Density-matrix conditions for 1,2-dihydro-1,2-azaborine in the Pariser–Parr–Pople model

The molecule is C₄H₆BN, with the SMILES B1C=CC=CN1. Its six heavy atoms, numbered in that order, have one π orbital each, and the six bonds are 1–2–3–4–5–6 and 1–6. The Hamiltonian is H = −t Σ hᵢⱼ + Σ εᵢnᵢ + U Σ nᵢ↑nᵢ↓ + Σ Vᵢⱼ(nᵢ − zᵢ)(nⱼ − zⱼ), where hᵢⱼ = Σσ (c†ᵢσ cⱼσ + h.c.) hops along a bond. Here t = 2.4 eV and U = 11.26 eV. The site energy εᵢ is 9 eV on boron 1, −10 eV on nitrogen 6, and 0 elsewhere. The core charge zᵢ is 0 on atom 1, 2 on atom 6, and 1 elsewhere. The geometry is idealized as flat, with bonds of 1.4 Å and regular rings. The last sum has each pair of atoms once. At r Å apart, Vᵢⱼ is Ohno's form U/√(1 + (Ur/14.4)²) rounded to 0.01 eV, which at the shortest distances gives 7.59 eV at 1.40 Å, 5.25 eV at 2.425 Å and 4.68 eV at 2.80 Å.

We bound E₀, the lowest energy of this finite lattice model with six π electrons and any spin, by minimizing ⟨H⟩ under conditions that every two-electron density matrix obeys. The dual solutions are verified in interval arithmetic.

Bounds are rounded outwards (lower ones down, upper ones up). Gaps, gains and their percentages come from the printed numbers.

The Hückel levels are −10.859, −3.817, −1.570, 1.531, 3.796 and 9.920 eV, so six free electrons close a shell below a gap of 3.101 eV. The best determinant found gives E₀ ≤ −22.523 eV and a Lanczos vector of spin 0 over 400 determinants gives E₀ ≤ −23.285 eV, a correlation energy of 0.762 eV.

Averaged over spin rotations, the one- and two-electron density matrices have 372 distinct entries, which fix ⟨H⟩ and are tied by ⟨Σnᵢ⟩ = 6 and ⟨c†c(Σnᵢ − 6)⟩ = 0. Condition D asks for ⟨A†A⟩ ≥ 0 for every combination A of products cc, which gives blocks of 21 singlet and 15 triplet pairs. Alone, it lets all 15 electron pairs take the ground state of two electrons with the one-body terms divided by 5, after the products of charges are expanded. That energy is at least −8.8156 eV for a singlet and −8.7078 eV for a triplet, so E₀ ≥ 83.49 + 15×(−8.8156) = −48.7440 eV. This puts 3.66 electrons in one orbital.

Q does the same for c†c†, and G for c†c less a constant, with 36 charge and 36 spin operators. T1 and T2 ask for ⟨A†A + AA†⟩ ≥ 0 with A made of ccc or of c†cc, in which three-electron terms cancel; T2 has 216 spin-½ and 90 spin-3/2 operators.

conditions | largest block | seconds | E₀ ≥ | gap/correlation energy
DQ | 21 | 0.2 | −29.471 | 812%
DG | 36 | 0.4 | −23.456 | 22%
DQG | 36 | 0.5 | −23.418 | 17%
DQG + T1 | 70 | 0.9 | −23.313 | 3.7%
DQG + T2 terms within a bond | 42 | 0.6 | −23.418 | 17%
DQG + T2 terms on any two atoms | 96 | 0.9 | −23.384 | 13%
DQG + T1 + T2 | 216 | 7.1 | −23.299 | 1.8%

The optima found violate the missing conditions by these lowest eigenvalues, for A with a unit vector of coefficients over distinct products of spin orbitals.

optimum | Q (singlet, triplet) | G (charge, spin) | T1 (spin ½, 3/2) | T2 (spin ½, 3/2)
D | −1.7, −1.7 | −4.9, −7.3 | −2.0, −2.0 | −7.3, −7.3
DQ | imposed | −2.0, −1.3 | −0.50, −0.50 | −2.0, −1.3
DG | −0.025, −0.0037 | imposed | −0.025, −0.0068 | −0.030, −0.014
DQG | imposed | imposed | −0.0084, −0.0056 | −0.013, −0.0097
DQG + T1 | imposed | imposed | imposed | −0.0012, −0.00065

A most violated T2 operator at the DQG optimum has 5%, 31% and 64% of its weight on one, two and three atoms. Of the 0.119 eV that T1 and T2 gain together, T1 alone brings 88% and T2 within bonds 0%. Taking one block out of DQG lowers its unrounded bound (in eV) by 3.361 for G's charge block, 0.227 for G's spin block, 0.030 for D's singlets, 0.030 for Q's singlets, 0.003 for D's triplets and 0.003 for Q's triplets. Some of the uncertified optimal moments compare with the trial state's as follows.

moment | DQ | DQG | all five | trial state
⟨n₁⟩ | 1.000 | 0.839 | 0.835 | 0.835
⟨n₂⟩ | 1.000 | 0.835 | 0.835 | 0.835
⟨n₃⟩ | 1.000 | 1.003 | 1.006 | 1.006
⟨n₄⟩ | 1.000 | 0.986 | 0.984 | 0.984
⟨n₅⟩ | 1.000 | 1.127 | 1.127 | 1.127
⟨n₁↑n₁↓⟩ | 0.000 | 0.126 | 0.132 | 0.133
⟨n₂↑n₂↓⟩ | 0.000 | 0.122 | 0.129 | 0.130
⟨n₃↑n₃↓⟩ | 0.000 | 0.196 | 0.206 | 0.207
⟨n₄↑n₄↓⟩ | 0.000 | 0.188 | 0.196 | 0.196
⟨n₅↑n₅↓⟩ | 0.000 | 0.264 | 0.271 | 0.272
⟨h₁₂⟩ | 0.000 | 1.171 | 1.172 | 1.173
⟨h₁₆⟩ | 0.000 | 1.317 | 1.332 | 1.335
⟨h₂₃⟩ | 0.000 | 1.310 | 1.325 | 1.327
⟨h₃₄⟩ | 0.000 | 1.231 | 1.236 | 1.237
⟨h₄₅⟩ | 0.000 | 1.323 | 1.337 | 1.339
⟨S₁·S₂⟩ | 0.000 | −0.193 | −0.179 | −0.177
⟨S₁·S₆⟩ | 0.000 | −0.239 | −0.230 | −0.229
⟨S₂·S₃⟩ | 0.000 | −0.242 | −0.234 | −0.234
⟨S₃·S₄⟩ | 0.000 | −0.218 | −0.204 | −0.203
natural occupation 2 | 1.000 | 1.943 | 1.950 | 1.952
natural occupation 3 | 1.000 | 1.933 | 1.940 | 1.942
natural occupation 4 | 1.000 | 0.066 | 0.060 | 0.057
natural occupation 5 | 1.000 | 0.057 | 0.051 | 0.048

As the electron number N varies, the first three rungs give these lower bounds.

N | best determinant | trial spin | E₀ ≤ | DQ | DG | DQG | last gap/correlation energy
4 | −16.026 | 0 | −16.466 | −18.767 | −16.797 | −16.743 | 63%
5 | −22.840 | 1/2 | −23.450 | −27.025 | −23.781 | −23.685 | 39%
6 | −22.523 | 0 | −23.285 | −29.471 | −23.456 | −23.418 | 17%
7 | −11.876 | 1/2 | −12.501 | −16.100 | −13.061 | −12.742 | 39%
8 | 5.775 | 0 | 5.309 | 3.086 | 4.626 | 5.105 | 44%